Magnetization steps of spins 1 on a sawtooth ring of 5 triangles

All 10 sites have spin s = 1. H = Σ J Sᵢ·Sⱼ over 15 bonds:
J = 3 on 1–2, 1–10, 2–3, 3–4, 4–5, 5–6, 6–7, 7–8, 8–9, 9–10
J = 1 on 1–3, 1–9, 3–5, 5–7, 7–9
Bound the lowest energy E(S) of each total spin. With M the total Sᶻ, which M are provably the ground state's in H − hM?

Bounds on E(S) are rounded outwards (lower ones down, upper ones up). Gaps, steps and percentages come from the printed numbers.

The polarized state has E(10) = 10×3 + 5×1 = 35. A magnon Σ uᵢS⁻ᵢ lowers this by ε if εuᵢ = Σⱼ J sⱼ(uᵢ − uⱼ). Here Σⱼ J sⱼ is 8 on {1,3,5,7,9} and 6 on {2,4,6,8,10}, which leads to ε(ε − 12)(ε⁴ − 29ε³ + 284ε² − 1050ε + 1125)² = 0. The largest ε is 12. With each spin split into 2s spins 1/2, magnons are bosons whose hard cores and SᶻSᶻ repulsion (J > 0) only raise the energy, so E(10 − k) ≥ 35 − 12k, and ε is the saturation field. A mode with this ε has u = 1 on {1,3,5,7,9} and −1 on {2,4,6,8,10}.

For S = 2, split H − 3M into solvable pieces, whose minima add up to a lower bound. S(A) sums the spins on the sites A, and a ⊗ b → c gives the sizes of two spins and of their sum. M′ is a piece's own M:
  2 S₁·S(2,10) − M′ is least at 1 ⊗ 2 → 1: 2×(−3) − 1×1 = −7; likewise S₃·S(2,4), S₅·S(4,6), S₇·S(6,8) and S₉·S(8,10)
  0.5 S(1,2,3)² − M′ is least at spin 0: 0.5×0 − 1×0 = 0; likewise S(1,9,10)², S(3,4,5)², S(5,6,7)² and S(7,8,9)²
Bonds in several pieces get their full J: 2 + 1 = 3 on 1–2 (and bonds equivalent by symmetry). The pieces' fields total 3×1 = 3 on every site. Subtract the squares' s(s+1) terms, 15. The sum is −5×7 − 15 = −50, so at M = S, E(S) ≥ −50 + 3S.

A moment bound minimizes ⟨H⟩ requiring only ⟨O†O⟩ ≥ 0 for spin polynomials O of a given degree (at degree 3, scalars and vectors on connected sites), and that S² acts as S(S+1) in the moments used. From degree 2 it also uses two facts about a sector's lowest state: ⟨[H, Sᵢ·Sⱼ×Sₖ]⟩ = 0, and ⟨[O, [H, O]]⟩ ≥ 0 for O = Σ c Sᵢ·Sⱼ. At S = 2 the sizes are 7 (<0.1 s), 128 (0.1 s) and 519 (0.5 s) moments. Certified bounds on E(S), with the pieces retuned for each S:
S | multiplets | magnons ≥ | pieces ≥ | degree 1 ≥ | degree 2 ≥ | degree 3 ≥ | trial ≤
9 | 9 | 23.000 | 22.000 | 3.999 | 21.974 | 22.967 | 23.000
8 | 45 | 11.000 | 9.000 | −6.801 | 10.148 | 11.171 | 11.311
7 | 155 | −1.000 | −4.000 | −16.401 | −0.465 | 0.366 | 0.634
6 | 405 | −13.000 | −15.000 | −24.801 | −9.858 | −9.031 | −8.579
5 | 837 | −25.000 | −25.000 | −32.001 | −18.021 | −17.187 | −16.657
4 | 1398 | −37.000 | −33.000 | −38.001 | −24.933 | −24.159 | −23.655
3 | 1890 | −49.000 | −39.500 | −42.801 | −30.556 | −29.895 | −29.434
2 | 2025 | −61.000 | −44.000 | −46.401 | −34.831 | −34.295 | −33.859
1 | 1585 | −73.000 | −45.000 | −48.801 | −37.643 | −37.249 | −36.803
0 | 603 | −85.000 | −45.000 | −50.001 | −38.953 | −38.643 | −38.587

Relative to the spectrum's width, about 35 + 38.587 = 73.587, the worst gaps to the trial energies are 63% for magnons (at S = 0), 14% for pieces (at S = 2), 26% for degree 1 (at S = 9), 1.9% for degree 2 (at S = 5) and 0.72% for degree 3 (at S = 5).

M = S is lowest wherever its trial energy − hS is below the lower bound − hS′ of every other spin S′. That proves these steps below saturation:
  M = 0 between h = 0 and −37.249 + 38.587 = 1.338
  M = 1 between h = −36.803 + 38.643 = 1.84 and −34.295 + 36.803 = 2.508
  M = 2 between h = −33.859 + 37.249 = 3.39 and −29.895 + 33.859 = 3.964
  M = 3 between h = −29.434 + 34.295 = 4.861 and −24.159 + 29.434 = 5.275
  M = 4 between h = −23.655 + 29.895 = 6.24 and −17.187 + 23.655 = 6.468
  M = 5 between h = −16.657 + 24.159 = 7.502 and −9.031 + 16.657 = 7.626
  M = 6 between h = −8.579 + 17.187 = 8.608 and 0.366 + 8.579 = 8.945
  M = 7 between h = 0.634 + 9.031 = 9.665 and 11.171 − 0.634 = 10.537
  M = 8 between h = 11.311 − 0.366 = 10.945 and 23 − 11.311 = 11.689
  M = 9 between h = 23 − 11.171 = 11.829 and 35 − 23 = 12
The widest of these, at M = 0, spans 11% of the saturation field.